The order of the low levels of Li₂He⁶⁺ (line with spacings R and 3R/2, R = 1 bohr)

Two electrons move in the continuum around fixed nuclei: Li(1), Li(2) and He lie on a line in that order, with spacings R and 3R/2, where R = 1. In atomic units Ĥ = h₁ + h₂ + 1/r₁₂, with h = −∇²/2 − 3/r_Li(1) − 3/r_Li(2) − 2/r_He. Energies omit the nuclear repulsion, 9/1 + 6/1.5 + 6/2.5 = 15.4. The point group is C∞v, of whose rotations about the z axis only multiples of 45° are used to sort the states. Levels are numbered 1¹Σ⁺, 2¹Σ⁺, … in each sector. How much of their order can be proved?

Bounds are rounded outwards (lower ones down, upper ones up). Gaps come from the printed numbers.

The states of h below −2.3 are counted by the eigenvalues above 1 of its Birman–Schwinger kernel. Expanding that in 1518 Sturmians, with a bound on the rest, shows that eigenvalue number 16 is at most 0.964, so there are only 15: 7×σ + 3×π + δ. Gaussian orbitals |i⟩ approximate those, and 2×π + 4×σ more allow for correlation. Bounds on their residuals prove h ≥ Σ eᵢ|i⟩⟨i| − 2.3(1 − P), where P projects on all 23. These are the main ones used below, with their radius about the centre of charge, their mean inverse distance from each kind of centre (which shows where they sit) and their e:

orbital | √⟨r²⟩ | ⟨1/r_Li(1)⟩ | ⟨1/r_Li(2)⟩ | ⟨1/r_He⟩ | e
1σ | 0.739 | 1.78 | 2.38 | 0.56 | −9.281
2σ | 0.977 | 2.37 | 1.83 | 0.55 | −7.405
3σ | 1.50 | 0.52 | 0.87 | 1.99 | −5.195
1π | 1.22 | 0.92 | 1.05 | 0.53 | −4.471
4σ | 1.7 | 0.78 | 0.83 | 0.59 | −3.621

Without repulsion a configuration has its bare energy, the sum of its e. A state with an electron outside P is only known to lie above −9.281 − 2.3 = −11.581, a ceiling on every bound from these orbitals. Bazley's projection restores part of the repulsion: by Cauchy–Schwarz, 1/r₁₂ is at least the operator that is (Q r₁₂ Q)⁻¹ on a set Q of configurations and 0 elsewhere, so that replacement lowers every level. Here Q holds all 529 products, and the true Ĥ in the same space gives upper bounds (9.4 s). Each gap is relative to the level's distance below the one-electron ion at −9.273.

level | leading configuration (uncertified) | its bare energy | lower | upper | gap
1¹Σ⁺ | (1σ)² 97% | −9.281 − 9.281 = −18.562 | −17.152 | −17.052 | 1.3%
1³Σ⁺ | 1σ 2σ over 99% | −9.281 − 7.405 = −16.686 | −15.763 | −15.731 | 0.50%
2¹Σ⁺ | 1σ 2σ 94% | −9.281 − 7.405 = −16.686 | −15.070 | −14.896 | 3.1%
2³Σ⁺ | 1σ 3σ 99% | −9.281 − 5.195 = −14.476 | −13.873 | −13.850 | 0.50%
3¹Σ⁺ | 1σ 3σ 91% | −9.281 − 5.195 = −14.476 | −13.815 | −13.763 | 1.2%
4¹Σ⁺ | (2σ)² 90% | −7.405 − 7.405 = −14.810 | −13.511 | −13.365 | 3.6%
1³Π | 1σ 1π 98% | −9.281 − 4.471 = −13.752 | −12.915 | −12.884 | 0.86%
1¹Π | 1σ 1π 96% | −9.281 − 4.471 = −13.752 | −12.800 | −12.734 | 1.9%
3³Σ⁺ | 1σ 4σ 99% | −9.281 − 3.621 = −12.902 | −12.247 | −12.214 | 1.1%
5¹Σ⁺ | 1σ 4σ 94% | −9.281 − 3.621 = −12.902 | −12.188 | −12.124 | 2.2%
4³Σ⁺ | 2σ 3σ 98% | −7.405 − 5.195 = −12.600 | −12.036 | −12.011 | 0.91%

The same calculation puts every other level at −11.950 or above, so exactly 5·1 + 1·2 + 4·3 + 1·6 = 25 states lie lower, counting each level's spin and spatial degeneracy. The proved order is 1¹Σ⁺ < 1³Σ⁺ < 2¹Σ⁺ < 2³Σ⁺ < 3¹Σ⁺ < 4¹Σ⁺ < 1³Π < 1¹Π < 3³Σ⁺ < 5¹Σ⁺ < 4³Σ⁺. Repulsion puts 3¹Σ⁺ below 4¹Σ⁺, although 1σ 3σ starts 0.334 above (2σ)².

Separate Temple–Lehmann bounds with correlated Gaussians narrow 1¹Σ⁺ to [−17.0587503, −17.0586679], 1³Σ⁺ to [−15.7328532, −15.7327868], 2¹Σ⁺ to [−14.9114, −14.9100], 3¹Σ⁺ to [−13.7720, −13.7684], 4¹Σ⁺ to [−13.3823, −13.3779] and 1³Π to [−12.888525, −12.887599].

Where one configuration makes up at least half of both a triplet and a singlet of the same symmetry, the best of these enclosures test Hund's rule. The means are those of the pure configuration in each spin:

configuration | levels | ⟨r₁₂⟩ | ⟨1/r₁₂⟩ | singlet − triplet | lower level
1σ 2σ | 1³Σ⁺, 2¹Σ⁺ | 1.18, 0.716 | 0.957, 1.92 | [0.8213868, 0.8228532] | triplet
1σ 3σ | 2³Σ⁺, 3¹Σ⁺ | 1.82, 1.80 | 0.632, 0.721 | [0.0780, 0.1046] | triplet
1σ 1π | 1³Π, 1¹Π | 1.31, 1.18 | 0.892, 1.10 | [0.087599, 0.154525] | triplet
1σ 4σ | 3³Σ⁺, 5¹Σ⁺ | 1.66, 1.64 | 0.695, 0.805 | [0.026, 0.123] | triplet